Bounding H² instead of H: the Majorana–Hubbard model on a graph of six sites and seven bonds

The γᵢ are Hermitian, with γᵢγⱼ + γⱼγᵢ = 2δᵢⱼ, and act on 8 states, of both fermion parities. A string is a Hermitian product such as iγ₁γ₂, and squares to 1. Enclose the lowest eigenvalue E₀ of
  H = −iγ₁γ₂ + iγ₁γ₃ − 2iγ₂γ₃ − iγ₂γ₄ − iγ₃γ₅ − iγ₄γ₅ − 2iγ₄γ₆ − 2γ₂γ₃γ₄γ₅

Bounds are rounded outwards (lower ones down, upper ones up). Percentages come from the rounded numbers as printed.

A sum Σ aP of mutually anticommuting strings squares to Σ a², so it is at least −√(Σ a²). Splitting the terms into such groups,
  −iγ₁γ₂ + iγ₁γ₃ − 2γ₂γ₃γ₄γ₅ ≥ −√(1 + 1 + 4) = −√6
  −2iγ₂γ₃ − iγ₃γ₅ ≥ −√(4 + 1) = −√5
  −iγ₂γ₄ − iγ₄γ₅ − 2iγ₄γ₆ ≥ −√(1 + 1 + 4) = −√6
and E₀ ≥ −√5 − 2√6 ≥ −7.1351.

In H², only commuting pairs leave cross terms:
  2(−iγ₁γ₂)(−iγ₃γ₅) = −2γ₁γ₂γ₃γ₅
  2(−iγ₁γ₂)(−iγ₄γ₅) = −2γ₁γ₂γ₄γ₅
  2(−iγ₁γ₂)(−2iγ₄γ₆) = −4γ₁γ₂γ₄γ₆
  2(iγ₁γ₃)(−iγ₂γ₄) = −2γ₁γ₂γ₃γ₄
  2(iγ₁γ₃)(−iγ₄γ₅) = 2γ₁γ₃γ₄γ₅
  2(iγ₁γ₃)(−2iγ₄γ₆) = 4γ₁γ₃γ₄γ₆
  2(−2iγ₂γ₃)(−iγ₄γ₅) = −4γ₂γ₃γ₄γ₅
  2(−2iγ₂γ₃)(−2iγ₄γ₆) = −8γ₂γ₃γ₄γ₆
  2(−2iγ₂γ₃)(−2γ₂γ₃γ₄γ₅) = −8iγ₄γ₅
  2(−iγ₂γ₄)(−iγ₃γ₅) = 2γ₂γ₃γ₄γ₅
  2(−iγ₂γ₄)(−2γ₂γ₃γ₄γ₅) = 4iγ₃γ₅
  2(−iγ₃γ₅)(−2iγ₄γ₆) = 4γ₃γ₄γ₅γ₆
  2(−iγ₃γ₅)(−2γ₂γ₃γ₄γ₅) = 4iγ₂γ₄
  2(−iγ₄γ₅)(−2γ₂γ₃γ₄γ₅) = −4iγ₂γ₃
So H² = 17 − 4iγ₂γ₃ − 2γ₁γ₂γ₃γ₅ − 2γ₁γ₂γ₄γ₅ − 4γ₁γ₂γ₄γ₆ + 2γ₁γ₃γ₄γ₅ − 2γ₁γ₂γ₃γ₄ + 4γ₁γ₃γ₄γ₆ − 2γ₂γ₃γ₄γ₅ − 8γ₂γ₃γ₄γ₆ − 8iγ₄γ₅ + 4iγ₃γ₅ + 4γ₃γ₄γ₅γ₆ + 4iγ₂γ₄. Shifting H cancels iγ₄γ₅: (H − 4)² = 33 + 12iγ₂γ₃ − 8iγ₁γ₃ − 2γ₁γ₂γ₃γ₅ − 2γ₁γ₂γ₄γ₅ − 4γ₁γ₂γ₄γ₆ + 2γ₁γ₃γ₄γ₅ + 8iγ₁γ₂ − 2γ₁γ₂γ₃γ₄ + 4γ₁γ₃γ₄γ₆ + 14γ₂γ₃γ₄γ₅ − 8γ₂γ₃γ₄γ₆ + 12iγ₃γ₅ + 12iγ₂γ₄ + 4γ₃γ₄γ₅γ₆ + 16iγ₄γ₆.

Grouping again,
  8iγ₁γ₂ + 12iγ₂γ₃ + 12iγ₂γ₄ + 4γ₁γ₃γ₄γ₆ ≤ √(64 + 144 + 144 + 16) = 4√23
  −8iγ₁γ₃ + 12iγ₃γ₅ − 8γ₂γ₃γ₄γ₆ ≤ √(64 + 144 + 64) = 4√17
  −2γ₁γ₂γ₃γ₄ − 2γ₁γ₂γ₄γ₅ + 2γ₁γ₃γ₄γ₅ + 14γ₂γ₃γ₄γ₅ + 16iγ₄γ₆ ≤ √(4 + 4 + 4 + 196 + 256) = 4√29
  −2γ₁γ₂γ₃γ₅ − 4γ₁γ₂γ₄γ₆ + 4γ₃γ₄γ₅γ₆ ≤ 10 (term by term)
Thus (H − 4)² ≤ 43 + 4√17 + 4√23 + 4√29 and E₀ ≥ −6.0109.

For an upper bound, start from the uniform mixture with iγ₂γ₃ = iγ₄γ₆ = 1. With c = cos θ and s = sin θ, U = exp(iθG/2) has U†PU = cP + i·sPG if P anticommutes with G. Apply U in turn for
  G = iγ₁γ₂, c₁ = 15/17, s₁ = 8/17
  G = γ₂γ₃γ₅γ₆, c₂ = 12/13, s₂ = −5/13
  G = iγ₂γ₅, c₃ = 4/5, s₃ = −3/5
  G = iγ₂γ₆, c₄ = 12/13, s₄ = 5/13
Only products of the fixed strings have nonzero means in the starting state, so ⟨iγ₁γ₂⟩ = 0, ⟨iγ₁γ₃⟩ = −s₁c₂ = −96/221, ⟨iγ₂γ₃⟩ = c₁c₃c₄ = 144/221, ⟨iγ₂γ₄⟩ = c₁s₂s₃c₄ + c₂s₄ = 120/221, ⟨iγ₃γ₅⟩ = −c₁s₃ = 9/17, ⟨iγ₄γ₅⟩ = c₁s₂c₃ = −60/221, ⟨iγ₄γ₆⟩ = c₂c₄ − c₁s₂s₃s₄ = 171/221, ⟨γ₂γ₃γ₄γ₅⟩ = −s₂c₄ − c₁c₂s₃s₄ = 120/221. This gives ⟨H⟩ = −96/221 − 2·(144/221) − 120/221 − 9/17 + 60/221 − 2·(171/221) − 2·(120/221) = −1143/221 ≤ −5.1719.

Hence −6.0109 ≤ E₀ ≤ −5.1719, a gap of 16% of the trial energy's depth below the spectrum's mean (at 0). Numerically (uncertified) E₀ ≈ −5.7977, so the upper bound has 75% of the slack.